Testing second-order perturbation theory for a linear rotor in an axial field

(a) A linear rotor has H = L² + V with V = 4 cos θ, in units of its rotational constant. E₀ is its lowest energy with L_z = 2. Let C be the energy through second order in P = V. First order is too high and the second-order term is negative, which suggests E₀ ≥ C. Prove or refute this.
(b) As in (a), with V = 6 cos θ.

Bounds are rounded outwards (lower ones down, upper ones up), energy variances are rounded up, and in the proof C is rounded towards E₀. Gaps and percentages come from the rounded numbers as printed.

(a) Writing ψ = f(θ) sin²θ e^(2iϕ) turns H into −∇² + V on f, where ∇²f = f″ + 5f′ cot θ, with weight sin⁵θ, and V gains the constant 6. With c = cos θ ∈ [−1, 1] and the constant 6 included, V = 4c + 6.

Without P = 4c the state is φ = 1, at energy 6. Averaging over the normalized measure, ⟨cⁿ⁺²⟩/⟨cⁿ⟩ = (n + 1)/(n + 7) and odd moments vanish, so ⟨c²⟩ = 1/7. Then the first order is ⟨4c⟩ = 0. The correction gφ solves −∇²g = −4c, and matching powers gives g = −2c/3. The second order is
  ⟨gP⟩ = ⟨−8c²/3⟩ = −8/21
so C = 6 − 8/21 = 118/21 < 5.61905.

Let E₁ be the next level in this sector. Without V, level n is n(n + 5). Since
  V − 2 = 4c + 4 = 4(c + 1) ≥ 0
min–max gives E₁ ≥ 6 + 2 = 8. If E₁ ≥ ρ, then (H − E₀)(H − ρ) ≥ 0, so a state of mean energy η < ρ and variance σ² gives Temple's bounds η − σ²/(ρ − η) ≤ E₀ ≤ η.

For f = 1 − 2c/3 + c²/6, (H − 6)f = 2c³/3 − c²/3 − 1/3. Averaging over the normalized measure, ⟨cⁿ⁺²⟩/⟨cⁿ⟩ = (n + 1)/(n + 7) and odd moments vanish, so ⟨c²⟩ = 1/7, ⟨c⁴⟩ = 1/21 and ⟨c⁶⟩ = 5/231. Then
  ‖f‖² = ⟨c⁴/36 − 2c³/9 + 7c²/9 − 4c/3 + 1⟩ = 1/756 + 1/9 + 1 = 841/756
  (f, (H − 6)f) = ⟨c⁵/9 − c⁴/2 + 8c³/9 − 7c²/18 + 2c/9 − 1/3⟩ = −1/42 − 1/18 − 1/3 = −26/63
  ‖(H − 6)f‖² = ⟨4c⁶/9 − 4c⁵/9 + c⁴/9 − 4c³/9 + 2c²/9 + 1/9⟩ = 20/2079 + 1/189 + 2/63 + 1/9 = 328/2079
so η = 6 + (−26/63)/(841/756) = 4734/841 and σ² = (328/2079)/(841/756) − (312/841)² < 0.0042. Thus E₀ ≥ 4734/841 − 0.0042/(8 − 4734/841) > 5.62724. That exceeds C, so the claim is true here.

So 5.62724 ≤ E₀ ≤ 5.62902, a gap of 0.018% of the height above the bottom of the well (9.63). Numerically (uncertified) E₀ ≈ 5.628767. On the same scale the lower bound misses it by 0.016%, and the upper by 0.0026%. C ≈ 5.619048 lies below the numerical E₀ by 0.10% of that scale.

(b) With c = cos θ ∈ [−1, 1] and the constant 6 included, V = 6c + 6.

Without P = 6c the state is φ = 1, at energy 6. Averaging over the normalized measure, ⟨cⁿ⁺²⟩/⟨cⁿ⟩ = (n + 1)/(n + 7) and odd moments vanish, so ⟨c²⟩ = 1/7. Then the first order is ⟨6c⟩ = 0. The correction gφ solves −∇²g = −6c, and matching powers gives g = −c. The second order is
  ⟨gP⟩ = ⟨−6c²⟩ = −6/7
so C = 6 − 6/7 = 36/7 < 5.1429.

For real W(θ), integrating ‖f′ + Wf‖² by parts gives H = A†A + U, with A = d/dθ + W and U = V + div W − W², where div W = W′ + 5W cot θ. As A†A ≥ 0, E₀ ≥ inf U, and a number lies under U if the difference can be written with no negative term. With W = (bc + a) sin θ, U = b²c⁴ + 2abc³ + (a² − b² + 7b)c² + (−2ab + 6a + 6)c − a² − b + 6, and inf U is largest near a = −0.961 and b = −0.0985. For W = (−c/10 − 29/30) sin θ,
  div W = −7c²/10 − 29c/5 + 1/10 and W² = −c⁴/100 − 29c³/150 − 208c²/225 + 29c/150 + 841/900
  U = c⁴/100 + 29c³/150 + 101c²/450 + c/150 + 4649/900
  U − 1033/200 = (1/50)(c + 1/6)² + c²(c + 1)(c/100 + 11/60) + 19c²/900 ≥ 0
so E₀ ≥ 1033/200 = 5.165. That exceeds C, so the claim is true here.

Upper bound. The mean energy of any trial state is at least E₀. Take f = 1 − c, so that f′ = sin θ. Averaging over the normalized measure, ⟨cⁿ⁺²⟩/⟨cⁿ⟩ = (n + 1)/(n + 7) and odd moments vanish, so ⟨c²⟩ = 1/7. Then
  norm = ⟨c² − 2c + 1⟩ = 1/7 + 1 = 8/7
  kinetic = ⟨−c² + 1⟩ = −1/7 + 1 = 6/7
  potential = ⟨6c³ − 6c² − 6c + 6⟩ = −6/7 + 6 = 36/7
and E₀ ≤ (6/7 + 36/7)/(8/7) = 21/4 = 5.25.

A more flexible state does better. Take f = 1 − c + 2c²/5, so that f′ = (1 − 4c/5) sin θ. With ⟨c⁴⟩ = 1/21 as well,
  norm = ⟨4c⁴/25 − 4c³/5 + 9c²/5 − 2c + 1⟩ = 4/525 + 9/35 + 1 = 664/525
  kinetic = ⟨−16c⁴/25 + 8c³/5 − 9c²/25 − 8c/5 + 1⟩ = −16/525 − 9/175 + 1 = 482/525
  potential = ⟨24c⁵/25 − 96c⁴/25 + 6c³ − 6c²/5 − 6c + 6⟩ = −32/175 − 6/35 + 6 = 988/175
and E₀ ≤ (482/525 + 988/175)/(664/525) = 1723/332 < 5.1898.

So 5.1650 ≤ E₀ ≤ 5.1898, a gap of 0.22% of the height above the bottom of the well (11.2). Numerically (uncertified) E₀ ≈ 5.18863. On the same scale the lower bound misses it by 0.21%, and the upper bounds 5.2500 and 5.1898 by 0.55% and 0.010%. C ≈ 5.14286 lies below the numerical E₀ by 0.41% of that scale.